Lowest level of a decomino with repulsive and attractive walls

· · · A ·
· B C D E
F G H I ·
J · · · ·

In the union of these 10 unit squares, a particle has the energy ∫|∇ψ|² + ∮αψ², so that ∂ψ/∂n + αψ = 0 on the boundary. Here α = −1 along the left of A; and α = 2 on every other wall. Bound the lowest eigenvalue λ, in the continuum, and decide its sign. Where is the coarse lower bound's slack?

Bounds are rounded outwards (lower ones down, upper ones up). Gaps come from the printed numbers.

A constant ψ gives λ ≤ (2×17 − 1×1)/10 = 33/10. Along a straight run of squares, the energy per unit probability is at least the lowest level of an interval with the same length and end coefficients.

direction | runs | length | α at the ends | level ≥
along x | A | 1 | −1, 2 | −0.759
along x | BCDE, FGHI | 4 | 2, 2 | 0.399
along x | J | 1 | 2, 2 | 2.960
along y | ADI | 3 | 2, 2 | 0.631
along y | BG, CH, FJ | 2 | 2, 2 | 1.159
along y | E | 1 | 2, 2 | 2.960

No square's two runs are cheaper than A's, so slicing gives λ ≥ −0.128.

From above, try a piecewise bilinear ψ with these corner values:

 ·  ·  · 14  3  ·
 ·  3  8 18 10  1
 0  6 18 20  9  2
 2  4  8  9  3  ·
 1  0  ·  ·  ·  ·

Summed over A to J, ∫|∇ψ|² = (732 + 736 + 496 + 552 + 388 + 112 + 664 + 676 + 892 + 48)/6 = 2648/3 and ∫ψ² = (4920 + 3112 + 9448 + 7584 + 1282 + 376 + 3232 + 7144 + 4222 + 132)/36 = 10363/9. The integral of ψ² is 772/3 where α = −1 and 642 where α = 2. So λ ≤ 17184/10363 ≤ 1.659.

Hersch's method gives each shared edge its own number p, and adds p∫ψ² over that edge to the energy on one side and −p∫ψ² on the other, which changes nothing in total. Each square then separates into intervals with these Robin coefficients at their ends (α at walls), and λ is at least the lowest square's level. The table gives each interval's two coefficients and its ground state, with rounded constants and coordinates measured within the square, and adds up the exact levels, each rounded down.

square | x ends: ground state | y ends: ground state | level ≥
A | (−1, 2): sinh(0.871(1−x) + 0.47) | (0.65, 2): cos(1.40y − 0.44) | −0.759 + 1.950 = 1.191
B | (2, −0.61): sin(0.340x + 0.17) | (−0.06, 2): sin(1.04(1−y) + 0.48) | 0.115 + 1.071 = 1.186
C | (0.61, −0.65): cosh(0.665x + 1.6) | (0.36, 2): sin(1.28(1−y) + 0.57) | −0.443 + 1.631 = 1.188
D | (0.65, 1.37): cos(1.29x − 0.47) | (0.57, −0.65): cosh(0.680y + 1.2) | 1.652 − 0.463 = 1.189
E | (−1.37, 2): sinh(1.33(1−x) + 0.80) | (2, 2): cos(1.72y − 0.86) | −1.776 + 2.960 = 1.184
F | (2, −1.23): sinh(1.17x + 0.67) | (1.37, 2): cos(1.60y − 0.71) | −1.368 + 2.568 = 1.200
G | (1.23, −0.58): sinh(0.228x + 0.19) | (2, 0.06): sin(1.12y + 0.51) | −0.053 + 1.244 = 1.191
H | (0.58, 0.11): cos(0.780x − 0.64) | (2, −0.36): sin(0.766y + 0.37) | 0.607 + 0.586 = 1.193
I | (−0.11, 2): sin(0.998(1−x) + 0.46) | (2, −0.57): sin(0.442y + 0.22) | 0.996 + 0.195 = 1.191
J | (2, 2): cos(1.72x − 0.86) | (2, −1.37): sinh(1.33y + 0.80) | 2.960 − 1.776 = 1.184

Hence λ ≥ 1.184, set by E and J. Subdividing tightens this. Each row below uses the optimal p on its grid for the lower bound, and Rayleigh–Ritz with piecewise biquadratic functions for the upper one. The best trial state's kinetic energy is 1.10. Graded parts grow as 1:3:5:… from both ends.

parts per side | numbers p | functions | lower | upper | gap/kinetic energy | time
1 | 11 | 59 | 1.190 | 1.376 | 17% | 7 ms
2 equal | 62 | 197 | 1.265 | 1.352 | 7.9% | 20 ms
4 graded | 284 | 713 | 1.314 | 1.339 | 2.3% | 30 ms
8 graded | 1208 | 2705 | 1.3294 | 1.3356 | 0.56% | 90 ms
16 graded | 4976 | 10529 | 1.3335 | 1.3351 | 0.15% | 0.4 s

The attraction is too weak to pull λ below zero, which the printed certificate is the first to prove.

With undivided squares, the best p makes all 10 levels equal, and their Lagrange multipliers act as probabilities. On the best trial state the 10 inequalities have a total slack of 1.3351 − 1.190 ≈ 0.15. The shares, uncertified, are:

square | multiplier | trial probability | slack
A | 39.7% | 30.1% | 27.4%
D | 23.0% | 21.8% | 35.4%
C | 12.2% | 16.1% | 31.2%
H | 8.3% | 10.8% | 0.9%
I | 5.9% | 8.1% | 0.8%
B | 3.0% | 4.6% | 0.3%
G | 3.2% | 4.5% | 0.6%
E | 4.2% | 3.3% | 2.0%
F | 0.4% | 0.6% | 1.0%
J | 0.1% | 0.1% | 0.4%